Single positivity conditions for spinless fermions on a graph of five sites and seven bonds

The c are fermion operators, and n = c†c. There are N particles. Enclose the lowest eigenvalue E₀ of
  (a) H = 6n₁n₂ + 6n₁n₃ + 2n₁n₄ + 6n₂n₃ + 2n₂n₄ + 2n₃n₄ + 6n₄n₅ − (c†₁c₂ + c†₁c₃ − c†₁c₄ + c†₂c₃ − c†₂c₄ − c†₃c₄ + c†₄c₅ + h.c.); N = 2
  (b) H = 2n₁n₂ + 2n₁n₃ + 2n₁n₄ + 4n₂n₃ + 4n₂n₄ + 4n₃n₄ + 4n₄n₅ − (c†₁c₂ + c†₁c₃ − c†₁c₄ + c†₂c₃ + c†₂c₄ + c†₃c₄ + c†₄c₅ + h.c.); N = 2

Bounds are rounded outwards (lower ones down, upper ones up). Percentages come from the rounded numbers as printed.

(a) H is unchanged by complex conjugation and the site permutations (1 2 3) and (1 2). Average the ground state over the group that these generate, and write ≃ between operators that then have equal means. Then H ≃ −6c†₁c₂ + 6c†₁c₄ − 2c†₄c₅ + 18n₁n₂ + 6n₁n₄ + 6n₄n₅. The aim is to write this as a constant plus positive multiples of operators P with ⟨P⟩ ≥ 0. Below, |A|² is A†A. The standard conditions D, Q and G are A†A for A made of cc, c†c† and c†c, while T1 and T2 are A†A + AA† for ccc and c†cc.

With inequalities on single sites and bonds, the operators are
  P₁ = 2 − Σn ≃ 2 − 3n₁ − n₄ − n₅ (mean 0)
  P₂ = n₁n₂ (D)
  P₃ = |n₁(1 − n₂) − c†₁c₂|² = n₁ + n₂ − 2n₁n₂ − (c†₁c₂ + h.c.) ≃ 2n₁ − 2c†₁c₂ − 2n₁n₂
  P₄ = n₁n₄ (D)
  P₅ = (1 − n₁)(1 − n₄) = 1 − n₁ − n₄ + n₁n₄ (Q)
  P₆ = |n₁(1 − n₄) + c†₁c₄|² = n₁ + n₄ − 2n₁n₄ + (c†₁c₄ + h.c.) ≃ n₁ + n₄ + 2c†₁c₄ − 2n₁n₄
  P₇ = n₄n₅ (D)
  P₈ = |n₄(1 − n₅) − 2c†₄c₅|² = n₄ + 4n₅ − 5n₄n₅ − (2c†₄c₅ + h.c.) ≃ n₄ + 4n₅ − 4c†₄c₅ − 5n₄n₅
  P₉ = |n₄(1 − n₅) − 3c†₄c₅|² = n₄ + 9n₅ − 10n₄n₅ − (3c†₄c₅ + h.c.) ≃ n₄ + 9n₅ − 6c†₄c₅ − 10n₄n₅
Then 11H ≃ 31P₁ + 264P₂ + 33P₃ + 126P₄ + 6P₅ + 33P₆ + 101P₇ + P₈ + 3P₉ − 68, so E₀ ≥ −68/11 ≥ −6.1819.

Allowing triangles and tetrahedra too, the new operators are
  P₁₀ = Σn − 2 ≃ −2 + 3n₁ + n₄ + n₅ (mean 0)
  P₁₁ = |n₁(1 − n₄) + 2c†₁c₄|² = n₁ + 4n₄ − 5n₁n₄ + (2c†₁c₄ + h.c.) ≃ n₁ + 4n₄ + 4c†₁c₄ − 5n₁n₄
  P₁₂ = (1 − n₄)(1 − n₅) = 1 − n₄ − n₅ + n₄n₅ (Q)
  P₁₃ = |3n₄(1 − n₅) − c†₄c₅|² = 9n₄ + n₅ − 10n₄n₅ − (3c†₄c₅ + h.c.) ≃ 9n₄ + n₅ − 6c†₄c₅ − 10n₄n₅
  P₁₄ = |c†₁ + c†₂ + c†₃|² = 3 − n₁ − n₂ − n₃ − (c†₁c₂ + c†₁c₃ + c†₂c₃ + h.c.) ≃ 3 − 3n₁ − 6c†₁c₂
  P₁₅ = |c†₁ + c†₂ + c†₃ − c†₄|² = 4 − n₁ − n₂ − n₃ − n₄ − (c†₁c₂ + c†₁c₃ − c†₁c₄ + c†₂c₃ − c†₂c₄ − c†₃c₄ + h.c.) ≃ 4 − 3n₁ − n₄ − 6c†₁c₂ + 6c†₁c₄
  P₁₆ = (n₁ + n₂ + n₃ + n₄ − 1)(n₁ + n₂ + n₃ + n₄ − 2) = 2 − 2n₁ − 2n₂ − 2n₃ − 2n₄ + 2n₁n₂ + 2n₁n₃ + 2n₁n₄ + 2n₂n₃ + 2n₂n₄ + 2n₃n₄ ≃ 2 − 6n₁ − 2n₄ + 6n₁n₂ + 6n₁n₄ (consecutive integers)
Then 54H ≃ 618P₂ + 316P₇ + 170P₁₀ + 6P₁₁ + 188P₁₂ + 18P₁₃ + 4P₁₄ + 50P₁₅ + 59P₁₆ − 178, so E₀ ≥ −89/27 ≥ −3.2963.

For an upper bound, take the state (unnormalized; a ket lists its sites' occupations, and its own creation operators stand in the order of those sites):
  |10010⟩ + 3|10001⟩ + |01010⟩ + 3|01001⟩ + |00110⟩ + 3|00101⟩ − |00011⟩ on sites 1, 2, 3, 4 and 5, with ⟨c†₁c₂⟩ = ⟨c†₁c₃⟩ = ⟨c†₂c₃⟩ = 10/31, ⟨c†₁c₄⟩ = ⟨c†₂c₄⟩ = ⟨c†₃c₄⟩ = −3/31, ⟨c†₄c₅⟩ = 9/31, ⟨n₁n₂⟩ = ⟨n₁n₃⟩ = ⟨n₂n₃⟩ = 0, ⟨n₁n₄⟩ = ⟨n₂n₄⟩ = ⟨n₃n₄⟩ = ⟨n₄n₅⟩ = 1/31
This gives −6·(10/31) + 6·(−3/31) − 2·(9/31) = −96/31 from the hopping and 12·(1/31) = 12/31 from the interaction. So ⟨H⟩ = −84/31 ≤ −2.7096.

Hence −3.2963 ≤ E₀ ≤ −2.7096, a gap of 19% of the energy that the trial state gains by hopping (3.097). Numerically (uncertified) E₀ ≈ −2.7129, so the lower bound has over 99% of the slack.

(b) H is unchanged by complex conjugation and the site permutation (2 3). Average the ground state over the group that these generate, and write ≃ between operators that then have equal means. Then H ≃ −4c†₁c₂ + 2c†₁c₄ − 2c†₂c₃ − 4c†₂c₄ − 2c†₄c₅ + 4n₁n₂ + 2n₁n₄ + 4n₂n₃ + 8n₂n₄ + 4n₄n₅.

With inequalities on single sites and bonds, the operators are
  P₁ = 2 − Σn ≃ 2 − n₁ − 2n₂ − n₄ − n₅ (mean 0)
  P₂ = n₁n₂ (D)
  P₃ = |n₁(1 − n₂) − c†₁c₂|² = n₁ + n₂ − 2n₁n₂ − (c†₁c₂ + h.c.) ≃ n₁ + n₂ − 2c†₁c₂ − 2n₁n₂
  P₄ = n₁n₄ (D)
  P₅ = (1 − n₁)(1 − n₄) = 1 − n₁ − n₄ + n₁n₄ (Q)
  P₆ = |n₁(1 − n₄) + c†₁c₄|² = n₁ + n₄ − 2n₁n₄ + (c†₁c₄ + h.c.) ≃ n₁ + n₄ + 2c†₁c₄ − 2n₁n₄
  P₇ = n₂n₃ (D)
  P₈ = |n₂(1 − n₃) − c†₂c₃|² = n₂ + n₃ − 2n₂n₃ − (c†₂c₃ + h.c.) ≃ 2n₂ − 2c†₂c₃ − 2n₂n₃
  P₉ = n₂n₄ (D)
  P₁₀ = (1 − n₂)(1 − n₄) = 1 − n₂ − n₄ + n₂n₄ (Q)
  P₁₁ = |n₂(1 − n₄) − c†₂c₄|² = n₂ + n₄ − 2n₂n₄ − (c†₂c₄ + h.c.) ≃ n₂ + n₄ − 2c†₂c₄ − 2n₂n₄
  P₁₂ = n₄n₅ (D)
  P₁₃ = |n₄(1 − n₅) − 2c†₄c₅|² = n₄ + 4n₅ − 5n₄n₅ − (2c†₄c₅ + h.c.) ≃ n₄ + 4n₅ − 4c†₄c₅ − 5n₄n₅
  P₁₄ = |n₄(1 − n₅) − 3c†₄c₅|² = n₄ + 9n₅ − 10n₄n₅ − (3c†₄c₅ + h.c.) ≃ n₄ + 9n₅ − 6c†₄c₅ − 10n₄n₅
Then 11H ≃ 31P₁ + 88P₂ + 22P₃ + 42P₄ + 2P₅ + 11P₆ + 66P₇ + 11P₈ + 128P₉ + 4P₁₀ + 22P₁₁ + 79P₁₂ + P₁₃ + 3P₁₄ − 68, so E₀ ≥ −68/11 ≥ −6.1819.

Allowing triangles and tetrahedra too, the new operators are
  P₁₅ = Σn − 2 ≃ −2 + n₁ + 2n₂ + n₄ + n₅ (mean 0)
  P₁₆ = (1 − n₄)(1 − n₅) = 1 − n₄ − n₅ + n₄n₅ (Q)
  P₁₇ = |n₄(1 − n₅) − c†₄c₅|² = n₄ + n₅ − 2n₄n₅ − (c†₄c₅ + h.c.) ≃ n₄ + n₅ − 2c†₄c₅ − 2n₄n₅
  P₁₈ = |2n₄(1 − n₅) − c†₄c₅|² = 4n₄ + n₅ − 5n₄n₅ − (2c†₄c₅ + h.c.) ≃ 4n₄ + n₅ − 4c†₄c₅ − 5n₄n₅
  P₁₉ = |c†₁ + c†₂ + c†₃ + c†₄|² = 4 − n₁ − n₂ − n₃ − n₄ − (c†₁c₂ + c†₁c₃ + c†₁c₄ + c†₂c₃ + c†₂c₄ + c†₃c₄ + h.c.) ≃ 4 − n₁ − 2n₂ − n₄ − 4c†₁c₂ − 2c†₁c₄ − 2c†₂c₃ − 4c†₂c₄
  P₂₀ = (n₁ + n₂ + n₃ + n₄ − 1)(n₁ + n₂ + n₃ + n₄ − 2) = 2 − 2n₁ − 2n₂ − 2n₃ − 2n₄ + 2n₁n₂ + 2n₁n₃ + 2n₁n₄ + 2n₂n₃ + 2n₂n₄ + 2n₃n₄ ≃ 2 − 2n₁ − 4n₂ − 2n₄ + 4n₁n₂ + 2n₁n₄ + 2n₂n₃ + 4n₂n₄ (consecutive integers)
  P₂₁ = |c₁ − c₂ + c₄|² = n₁ + n₂ + n₄ − (c†₁c₂ − c†₁c₄ + c†₂c₄ + h.c.) ≃ n₁ + n₂ + n₄ − 2c†₁c₂ + 2c†₁c₄ − 2c†₂c₄
Then 3H ≃ 10P₇ + 2P₈ + 12P₉ + 14P₁₂ + 3P₁₅ + 5P₁₆ + P₁₇ + P₁₈ + P₁₉ + 3P₂₀ + 4P₂₁ − 9, so E₀ ≥ −3.

For an upper bound, take the state:
  |11000⟩ + |10100⟩ + 3|10010⟩ + 6|10001⟩ + 2|01010⟩ + 6|01001⟩ + 2|00110⟩ + 6|00101⟩ + |00011⟩ on sites 1, 2, 3, 4 and 5, with ⟨c†₁c₂⟩ = ⟨c†₁c₃⟩ = ⟨c†₄c₅⟩ = 21/64, ⟨c†₁c₄⟩ = 1/64, ⟨c†₂c₃⟩ = 41/128, ⟨c†₂c₄⟩ = ⟨c†₃c₄⟩ = ⟨n₁n₄⟩ = 9/128, ⟨n₁n₂⟩ = ⟨n₁n₃⟩ = ⟨n₄n₅⟩ = 1/128, ⟨n₂n₃⟩ = 0, ⟨n₂n₄⟩ = ⟨n₃n₄⟩ = 1/32
This gives −6·(21/64) + 2·(1/64) − 2·(41/128) − 4·(9/128) = −183/64 from the hopping and 8·(1/128) + 2·(9/128) + 8·(1/32) = 29/64 from the interaction. So ⟨H⟩ = −77/32 ≤ −2.4062.

Hence −3 ≤ E₀ ≤ −2.4062, a gap of 21% of the energy that the trial state gains by hopping (2.859). Numerically E₀ ≈ −2.4205, so the lower bound has 98% of the slack.